An exciton in a polarizable monolayer

The Rytova–Keldysh attraction with screening length r₀ = 10 is v = ∫₀^∞ e^(−t) dt/√(r² + 100t²). In excitonic units the relative motion in the continuum plane has H = −½∇² + V, with V = −v. Enclose E, the fourth level with angular momentum m = 0.

Bounds are rounded outwards (lower ones down, upper ones up), and coefficients so as to lower each tangent and raise the parabola. Gaps and percentages come from the printed numbers.

Near 0, v ≈ 0.1 ln(11.23/r) + 0.01r, and far out v ≈ 1/r − 100/r³. Since V ≥ −1/r, the Coulomb level with three nodes, n = 7/2, gives E ≥ −1²/(2·3.5²) = −2/49. V is convex in 1/r, so it lies above its tangent at r = 17, −0.00963 − 0.6926/r. Hence E ≥ −0.00963 − 0.6926²/(2·3.5²) ≥ −0.02921. V is concave in r², so it lies below the parabola −0.02751 + 0.000003275r² that touches at r = 52. Its frequency is ω = √0.00000655, so E ≤ −0.02751 + 7ω ≤ −0.00959.

Some values, each from the unrounded v:
r | r·v | V | tangent | parabola
1 | 0.251 | −0.251 | −0.702 | −0.0275
4 | 0.538 | −0.134 | −0.183 | −0.0275
9 | 0.731 | −0.0813 | −0.0866 | −0.0272
20 | 0.881 | −0.0441 | −0.0443 | −0.0262
30 | 0.930 | −0.0310 | −0.0327 | −0.0246
40 | 0.955 | −0.0239 | −0.0269 | −0.0223
50 | 0.968 | −0.0194 | −0.0235 | −0.0193
90 | 0.989 | −0.0110 | −0.0173 | −9.83e-4
200 | 0.998 | −0.00499 | −0.0131 | 0.103

Temple's E ≥ ⟨H⟩ − variance/(ρ − ⟨H⟩) needs a floor ρ under all but four levels of m = 0. The tangent at r = 26, with n = 9/2, gives −0.00442 − 0.8005²/(2·4.5²) ≥ −0.02025, which is below E. Counting nodes in a staircase below V gives ρ = −0.01438.

Lehmann's and Ritz's bounds from (1 + αr)exp(−αr), with a geometric sequence of α chosen afresh in each row. The moments (uncertified) are Ritz's, and the variance is that of the mixture with the highest Temple bound. Gaps are relative to the binding at the best upper bound.
functions | first α | ratio | ⟨r⟩ | ⟨v⟩ | variance | lower | upper | gap/binding | seconds, given the α
4 | 0.1 | 1.3 | 46.6 | 0.0246 | 7.0e-6 | −0.0205 | −0.0188 | 0.084 | 0.05
5 | 0.1 | 1.2 | 37.0 | 0.0325 | 7.5e-6 | −0.02046 | −0.02008 | 0.019 | 0.04
6 | 0.1 | 1.3 | 35.3 | 0.0347 | 7.7e-6 | −0.02045 | −0.02014 | 0.015 | 0.04
8 | 0.1 | 1.3 | 35.4 | 0.0340 | 4.7e-6 | −0.02035 | −0.02019 | 0.0079 | 0.05
11 | 0.1 | 1.3 | 35.4 | 0.0339 | 5.7e-7 | −0.020239 | −0.020199 | 0.0020 | 0.09
15 | 0.1 | 1.3 | 35.4 | 0.0340 | 8.3e-8 | −0.0202067 | −0.0201999 | 3.4e-4 | 0.08
20 | 0.08 | 1.3 | 35.4 | 0.0340 | 7.2e-9 | −0.02020153 | −0.02020067 | 4.3e-5 | 0.2

So −0.02020153 ≤ E ≤ −0.02020067. Half of the variance comes from r < 33 with four functions, and from r < 17 with 20. Relative to the binding energy, the earlier lower bounds fall short of the best upper one by 102% (Coulomb) and 45% (tangent). With reduced mass 0.2 and mean permittivity 1.5, the units are 0.397 nm and 2420 meV, and the binding is about 48.9 meV.

Some low levels:
m, level | tangent | parabola | lower | upper
0, 1 | −0.1605 | −0.1037 | −0.132341 | −0.132329
1, 1 | −0.075 | −0.0568 | −0.068593 | −0.068591
0, 2 | −0.075 | −0.0356 | −0.054856 | −0.054852
2, 1 | −0.04463 | −0.0356 | −0.042238 | −0.042237
1, 2 | −0.04463 | −0.0241 | −0.037011 | −0.037006
0, 3 | −0.04463 | −0.01712 | −0.031243 | −0.031238
So 2p lies at least 0.0137 below 2s, with which 1/r makes it degenerate. The first two s levels' upper bounds give binding energies in the ratio 2.4, against 9 for 1/r.